Barta's bound for the Heisenberg model on a 10-site fragment of the honeycomb lattice

For 10 spins 1/2, H = Σ Sᵢ·Sⱼ over 10 bonds: 1–3, 2–3, 3–4, 4–5, 4–6, 5–7, 6–8, 7–9, 8–9, 8–10. Bound the lowest energy E with total Sᶻ = 0, and the step from E to the lowest energy with Sᶻ = 1.

Bounds are rounded outwards (lower ones down, upper ones up) unless marked “about”. Errors and the step's range come from the printed bounds.

Rotating the sublattice {1,2,4,7,8} by π about z (Marshall) makes every exchange element −1/2, so E ≥ min Hψ/ψ for any ψ > 0 on the 252 configurations with 5 spins down. By Lieb–Mattis the ground state has spin (5 − 5)/2 = 0, so E is its energy. If a counts antiparallel bonds, ψ = 1 has Hψ/ψ = 2.5 − a. As a is at most 10 and averages 10×2×5×5/(10×9) = 50/9, −7.5 ≤ E ≤ −3.055.

Take ψ = tᵃ with t = 1.34. Exchanging an antiparallel bond's spins adds −½t^(the change in a) to the diagonal energy. The worst configuration at each a:
a | configurations | down spins of the worst | Hψ/ψ
10 | 2 | {1,2,4,7,8} | −2.5 − ½(5t⁻² + 4t⁻³ + t⁻⁴) ≥ −4.879
8 | 18 | {1,2,4,8,9} | −1.5 − ½(t² + 1 + 2t⁻¹ + 2t⁻² + t⁻³ + t⁻⁴) ≥ −4.564
7 | 58 | {1,2,6,7,8} | −1 − ½(t³ + 4 + t⁻¹ + t⁻²) ≥ −4.855
6 | 50 | {1,3,4,8,9} | −0.5 − ½(2t² + t + 1 + 2t⁻¹) ≥ −4.212
5 | 58 | {1,2,6,8,9} | −½(t³ + 2t² + 2) ≥ −3.999
4 | 46 | {1,6,7,8,9} | 0.5 − ½(t³ + 3t²) ≥ −3.397
3 | 16 | {1,2,3,7,9} | 1 − ½(t⁴ + t³ + t²) ≥ −2.713
2 | 4 | {1,2,3,4,6} | 1.5 − ½(2t³) ≥ −0.907
So E ≥ −4.879. Raising t worsens the row a = 7, and lowering it a = 10. Numerically, those values of a hold 30% and 25% of the true state's weight.

For comparison, H is the sum of the stars of 1, 2 and 3 bonds around {1,2,4,7,8}, with the minima −(1 + 2)/4, −(2 + 2)/4 and −(3 + 2)/4, so E ≥ −2×0.75 − 1 − 2×1.25 = −5.

The eigenvector certifies −4.19917 ≤ E ≤ −4.19916. Barta's and Rayleigh's bounds, each optimized, with parameters counted after symmetry and errors relative to that upper end:
  tᵃ (1 parameter): −4.863 (16%) and −4.080 (2.8%)
  a factor per bond (9 parameters): −4.468 (6.4%) and −4.128 (1.7%)
  + pairs at distance 2 (21 parameters): −4.385 (4.4%) and −4.158 (0.98%)
  + all pairs (28 parameters): −4.296 (2.3%) and −4.179 (0.48%)
Rayleigh's best t is about 1.588, and at its unrounded value Barta's bound is about −5.5.

With 4 spins down, such functions give [−4.226, −4.1167]. So by them alone the singlet–triplet gap lies between −4.226 + 4.179 = −0.047 and −4.1167 + 4.296 = 0.1793, which doesn't even show its sign. That sector's eigenvector certifies [−4.12234, −4.12233], and the two eigenvectors narrow the difference to [0.07682, 0.07684].